Magnetization steps of spins 3/2 on an 8-site fragment of the face-centred cubic lattice

All 8 sites have spin s = 3/2. H = Σ J Sᵢ·Sⱼ over 15 bonds:
J = 1 on 1–4, 1–6, 2–4, 2–5, 2–6, 2–7, 2–8, 3–5, 3–7, 4–6, 4–8, 5–7, 5–8, 6–8, 7–8
Bound the lowest energy E(S) of each total spin. With M the total Sᶻ, which M are provably the ground state's in H − hM?

Bounds on E(S) are rounded outwards (lower ones down, upper ones up), and the largest ε is rounded up. Gaps, steps and percentages come from the printed numbers.

The polarized state has E(12) = 15×2.25 = 33.75. A magnon Σ uᵢS⁻ᵢ lowers this by ε if εuᵢ = Σⱼ J sⱼ(uᵢ − uⱼ). Here Σⱼ J sⱼ is 3 on {1,3}, 7.5 on {2,8} and 6 on {4,5,6,7}, which leads to ε(ε − 3/2)(ε − 6)(ε − 15/2)²(ε − 9)(ε² − (27/2)ε + 36) = 0. The largest ε is the top root of ε² − (27/2)ε + 36, just under 9.8424. With each spin split into 2s spins 1/2, magnons are bosons whose hard cores and SᶻSᶻ repulsion (J > 0) only raise the energy, so E(12 − k) ≥ 33.75 − 9.8424k, and ε is the saturation field.

For S = 10, split H − (231/26)M into solvable pieces, whose minima add up to a lower bound. S(A) sums the spins on the sites A, and a ⊗ b → c gives the sizes of two spins and of their sum. M′ is a piece's own M:
  S₁·S₄ − 3M′ is least at 3/2 ⊗ 3/2 → 2: −3/4 − 3×2 = −27/4; likewise S₁·S₆, S₃·S₅ and S₃·S₇
  (1/8) S(2,4,6)² − (7/8)M′ is least at spin 5/2: (1/8)×(35/4) − (7/8)×(5/2) = −35/32; likewise S(2,5,7)², S(4,6,8)² and S(5,7,8)²
  (1/4) S(2,4,6,8)² − (5/2)M′ is least at spin 4: (1/4)×20 − (5/2)×4 = −5; likewise S(2,5,7,8)²
  (1/13) S(2,8)·S(4,5,6) − (1/2)M′ is least at 3 ⊗ 9/2 → 11/2: (1/13)×(−1/2) − (1/2)×(11/2) = −145/52; likewise S(2,8)·S(4,5,7), S(2,8)·S(4,6,7) and S(2,8)·S(5,6,7)
  (1/52) S(2,8)·S(4,5,6,7) − (7/52)M′ is least at 3 ⊗ 6 → 6: (1/52)×(−6) − (7/52)×6 = −12/13
Bonds in several pieces get their full J: 1/2 + 1/4 + 3×1/13 + 1/52 = 1 on 2–4; 2×1/2 = 1 on 2–8; 1/2 + 2×1/4 = 1 on 4–6 (and bonds equivalent by symmetry). The pieces' fields total 2×3 = 6 on 1, 3; 2×5/2 + 2×7/8 + 4×1/2 + 7/52 = 231/26 on 2, 8; 3 + 5/2 + 2×7/8 + 3×1/2 + 7/52 = 231/26 on 4, 5, 6, 7. The field missing on single spins costs at most 2×(75/26)×(3/2) = 225/26. Subtract the squares' s(s+1) terms, 105/8. The sum is −4×27/4 − 4×35/32 − 2×5 − 4×145/52 − 12/13 − 225/26 − 105/8 = −978/13, so at M = S, E(S) ≥ −978/13 + (231/26)S.

A moment bound minimizes ⟨H⟩ requiring only ⟨O†O⟩ ≥ 0 for spin polynomials O of a given degree (at degree 3, scalars and vectors on connected sites), and that S² acts as S(S+1) in the moments used. From degree 2 it also uses two facts about a sector's lowest state: ⟨[H, Sᵢ·Sⱼ×Sₖ]⟩ = 0, and ⟨[O, [H, O]]⟩ ≥ 0 for O = Σ c Sᵢ·Sⱼ. At S = 10 the sizes are 8 (<0.1 s), 77 (<0.1 s) and 290 (0.2 s) moments. Certified bounds on E(S), with the pieces retuned for each S:
S | multiplets | magnons ≥ | pieces ≥ | degree 1 ≥ | degree 2 ≥ | degree 3 ≥ | trial ≤
11 | 7 | 23.907 | 23.250 | 13.315 | 23.880 | 23.907 | 23.908
10 | 28 | 14.065 | 13.615 | 5.002 | 15.002 | 15.056 | 15.059
9 | 84 | 4.222 | 5.209 | −2.393 | 7.106 | 7.189 | 7.195
8 | 202 | −5.620 | −2.250 | −8.909 | 0.176 | 0.288 | 0.300
7 | 406 | −15.462 | −8.250 | −14.592 | −5.818 | −5.678 | −5.657
6 | 700 | −25.305 | −14.250 | −19.482 | −10.920 | −10.760 | −10.733
5 | 1044 | −35.147 | −18.250 | −23.618 | −15.185 | −15.023 | −14.997
4 | 1351 | −44.990 | −22.250 | −27.026 | −18.675 | −18.532 | −18.510
3 | 1505 | −54.832 | −26.093 | −29.730 | −21.435 | −21.322 | −21.305
2 | 1400 | −64.674 | −28.250 | −31.745 | −23.489 | −23.412 | −23.400
1 | 1000 | −74.517 | −29.250 | −33.083 | −24.846 | −24.807 | −24.801
0 | 364 | −84.359 | −29.250 | −33.751 | −25.519 | −25.505 | −25.504

Relative to the spectrum's width, about 33.75 + 25.504 = 59.254, the worst gaps to the trial energies are 99.3% for magnons (at S = 0), 8.2% for pieces (at S = 2), 18% for degree 1 (at S = 11), 0.32% for degree 2 (at S = 5) and 0.046% for degree 3 (at S = 6).

M = S is lowest wherever its trial energy − hS is below the lower bound − hS′ of every other spin S′. That proves these steps below saturation:
  M = 0 between h = 0 and −24.807 + 25.504 = 0.697
  M = 1 between h = −24.801 + 25.505 = 0.704 and −23.412 + 24.801 = 1.389
  M = 2 between h = −23.4 + 24.807 = 1.407 and −21.322 + 23.4 = 2.078
  M = 3 between h = −21.305 + 23.412 = 2.107 and −18.532 + 21.305 = 2.773
  M = 4 between h = −18.51 + 21.322 = 2.812 and −15.023 + 18.51 = 3.487
  M = 5 between h = −14.997 + 18.532 = 3.535 and −10.76 + 14.997 = 4.237
  M = 6 between h = −10.733 + 15.023 = 4.29 and −5.678 + 10.733 = 5.055
  M = 7 between h = −5.657 + 10.76 = 5.103 and 0.288 + 5.657 = 5.945
  M = 8 between h = 0.3 + 5.678 = 5.978 and 7.189 − 0.3 = 6.889
  M = 9 between h = 7.195 − 0.288 = 6.907 and 15.056 − 7.195 = 7.861
  M = 10 between h = 15.059 − 7.189 = 7.87 and 23.907 − 15.059 = 8.848
  M = 11 between h = 23.908 − 15.056 = 8.852 and 33.75 − 23.908 = 9.842
The widest of these, at 11/12 of the full M, spans 10% of the saturation field.